Barta's bound for the XY model on a 10-site fragment of the face-centred cubic lattice

For 10 spins 1/2, H = Σ (−SᵢˣSⱼˣ − SᵢʸSⱼʸ) over 13 bonds: 1–3, 1–4, 2–4, 3–4, 4–5, 4–6, 5–6, 5–7, 6–7, 7–8, 7–9, 7–10, 8–10. Bound the lowest energy E with total Sᶻ = 0, and the step from E to the lowest energy with Sᶻ = 1.

Bounds are rounded outwards (lower ones down, upper ones up) unless marked “about”, and the stars' minima are rounded down. Errors and the step's range come from the printed bounds.

Every exchange element is −1/2, though the graph has odd loops, so E ≥ min Hψ/ψ for any ψ > 0 on the 252 configurations with 5 spins down. If a counts antiparallel bonds, ψ = 1 has Hψ/ψ = −0.5a. As a is at most 9 and averages 13×2×5×5/(10×9) = 65/9, −4.5 ≤ E ≤ −3.611.

Take ψ = tᵃ with t = 1.23. Exchanging an antiparallel bond's spins adds −½t^(the change in a) to the diagonal energy. The worst configuration at each a:
a | configurations | down spins of the worst | Hψ/ψ
9 | 52 | {1,2,5,7,8} | −½(7 + 2t⁻¹) ≥ −4.314
8 | 72 | {1,3,5,7,8} | −½(2t + 5 + t⁻¹) ≥ −4.137
7 | 60 | {1,4,5,6,8} | −½(3t² + t + 2 + t⁻¹) ≥ −4.291
6 | 40 | {2,4,5,6,8} | −½(2t³ + 2t² + 1 + t⁻¹) ≥ −4.281
5 | 12 | {2,4,5,6,9} | −½(2t³ + 2t² + 1) ≥ −3.874
4 | 8 | {1,2,4,5,6} | −½(2t⁴ + t³ + 1) ≥ −3.720
3 | 8 | {1,3,4,5,6} | −½(3t⁴) ≥ −3.434
So E ≥ −4.314. Raising t worsens the row a = 7, and lowering it a = 9. Numerically, those values of a hold 15% and 50% of the true state's weight.

For comparison, a star of d bonds with Sᶻ = m has its lowest level at −Δ/4 − ½√((d+1)²/4 + (Δ² − 1)m²) if |m| ≤ (d − 1)/2, where Δ = 0 is the zz coupling. Its polarized states, at Δd/4, lie higher. H is half the sum of the stars of 1, 2, 3 and 5 bonds around every site, with the minima −2/4, −½√(1.5² − 1×0.5²), −4/4 and −6/4, so E ≥ ½(−2×0.5 − 4×0.708 − 2×1 − 2×1.5) = −4.416.

The eigenvector certifies −3.91257 ≤ E ≤ −3.91256. Barta's and Rayleigh's bounds, each optimized, with parameters counted after symmetry and errors relative to that upper end:
  tᵃ (1 parameter): −4.311 (10%) and −3.824 (2.3%)
  a factor per bond (5 parameters): −4.070 (4.0%) and −3.883 (0.76%)
  + pairs at distance 2 (8 parameters): −3.972 (1.5%) and −3.9114 (0.030%)
  + all pairs (10 parameters): −3.960 (1.2%) and −3.91165 (0.023%)
Rayleigh's best t is about 1.255, and at its unrounded value Barta's bound is about −4.4.

With 4 spins down, such functions give [−3.807, −3.7775]. So by them alone the step lies between −3.807 + 3.91165 = 0.10465 and −3.7775 + 3.96 = 0.1825. That sector's eigenvector certifies [−3.77902, −3.77901], and the two eigenvectors narrow the difference to [0.13354, 0.13356].